Cutting a C₁₄H₁₄ hydrocarbon with one hexagon into fragments: lower bounds in the Hubbard model

The molecule is C₁₄H₁₄, with the SMILES C=CC=C(C=C)C=C1C=CC(=C)C=C1. Its 14 carbons, numbered in that order, have one π orbital each, and the 14 bonds are 1–2–3–4–5–6, 7–8–9–10–11–12, 13–14, 4–7, 8–14 and 11–13. The Hamiltonian is H = −t Σ hᵢⱼ + U Σ nᵢ↑nᵢ↓, where hᵢⱼ = Σσ (c†ᵢσ cⱼσ + h.c.) hops along a bond. Here t = 1 and U = 4, so energies are in units of t.

We bound E₀, the lowest energy of this finite lattice model with 14 π electrons, using interacting pieces of at most six atoms.

Bounds are rounded outwards (lower ones down, upper ones up, after a tiny safety margin that can shift even round values). Gaps and percentages come from the printed numbers.

From above, the best determinant found, which breaks spin symmetry with |n↑ − n↓| up to 0.89, gives −6.501 and a matrix-product state of bond dimension 200 gives E₀ ≤ −8.002, with a hopping energy of −13.6. For a lower bound, put xᵢ = nᵢ − 1 and qᵢ = xᵢ²/2. Since Σxᵢ = 0, the on-site terms equal 4Σqᵢ. If H is cut into pieces, E₀ is at least the sum of their lowest eigenvalues, each taken over all electron numbers N and spins S (Anderson's bound).

Start with the bonds. Each term is shared equally among those of the 14 pieces that contain it. Like pieces share a row.

piece | how many | N, S | energy ≥
−h₁₂ + 4q₁ + 2q₂ | 2 | 2, 0 | −1.0001
−h₂₃ + 2(q₂ + q₃) | 3 | 2, 0 | −1.2361
−h₃₄ + 2q₃ + (4/3)q₄ | 8 | 2, 0 | −1.3334
−h₁₁,₁₂ + (4/3)q₁₁ + 4q₁₂ | 1 | 2, 0 | −1.0704

So E₀ ≥ −2×1.0001 − 3×1.2361 − 8×1.3334 − 1.0704 = −17.4461. The pieces' ground states disagree: ⟨q₅⟩ is 0.100 in {5, 6} but 0.154 in {4, 5} (the symmetry-averaged trial state has 0.098). Moving a little of a term to the piece where it contributes the higher energy raises the sum.

The next table tunes the shares, then adds a free-electron piece that spans the whole graph (its minimum is −Σ|one-electron levels|), and then lets overlapping pieces trade terms Sᵢ·Sⱼ, xᵢxⱼ and longer hops that cancel in the sum. A piece that lies inside a larger one is dropped. A linking piece is a bond that those rings miss, with its neighbours if that makes at most six.

pieces | how many | atoms in each | equal | tuned | free piece | trades | gap/hopping energy | seconds
bonds | 14 | 2 | −17.45 | −17.31 | −13.70 | −13.70 | 42% | 2.1
stars (an atom and its neighbours) | 11 | 3–4 | −10.72 | −9.29 | −9.29 | −9.19 | 8.7% | 4.4
connected triples | 17 | 3 | −11.64 | −10.39 | −10.31 | −10.25 | 17% | 4.4
hexagons with linking pieces | 7 | 4–6 | −10.48 | −8.85 | −8.85 | −8.68 | 5.0% | 13
connected sets of four | 22 | 4 | −11.42 | −9.10 | −9.10 | −8.80 | 5.9% | 13
bonds with all their neighbours | 11 | 4–5 | −10.53 | −8.85 | −8.85 | −8.62 | 4.5% | 11

For the bonds with all their neighbours, the three steps remove 66%, 0% and 9% of the equal shares' gap. The bonds with all their neighbours end above the hexagons with linking pieces, although the latter have up to six atoms.

Here is a whole certificate on the bonds with all their neighbours, with the shares from the column “tuned” rounded. Four pieces are left with no terms. Copies are images under the symmetry (9↔14, 10↔13). A piece's slack is its mean in the symmetry-averaged trial state less its bound.

piece | copies | N, S | energy ≥ | slack
−(h₁₂ + h₂₃) − 0.3h₃₄ + 4(q₁ + q₂) + 3.2q₃ − 0.3q₄ | 1 | 3, 1/2 or 5, 1/2 | −1.489 | 0.088
−0.2(h₃₄ + h₄₇) − 0.7h₄₅ − h₅₆ + 0.1(q₃ + q₇) + 1.2q₄ + 3.8q₅ + 4q₆ | 1 | 5, 1/2 | −1.391 | 0.062
−0.5h₃₄ − 0.3h₄₅ − 0.8h₄₇ − 0.2h₇₈ + 0.7q₃ + 3.1q₄ + 0.2q₅ + 2.9q₇ − 0.2q₈ | 1 | 4, 1 or 6, 1 | −1.084 | 0.216
−0.4h₇₈ − 0.7h₈₉ − 0.3h₈,₁₄ − 0.5h₉,₁₀ + 0.5q₇ + 2.1q₈ + 3.6q₉ + 0.6q₁₀ − 0.1q₁₄ | 2 | 4, 0 or 6, 0 | −1.230 | 0.169
−0.5(h₉,₁₀ + h₁₁,₁₂) − 0.7h₁₀,₁₁ − 0.3h₁₁,₁₃ + 0.5q₉ + 3.5q₁₀ + 2(q₁₁ + q₁₂) − 0.1q₁₃ | 2 | 5, 1/2 | −1.242 | 0.100

So E₀ ≥ −1.489 − 1.391 − 1.084 − 2×1.230 − 2×1.242 = −8.908. The slacks of all copies add up to 0.904, which is this certificate's gap up to rounding, and 37% of that lies in the piece on {7, 8, 9, 10, 14} and its image. The best entry in the table of all the cuts gives −8.62 ≤ E₀ ≤ −8.002.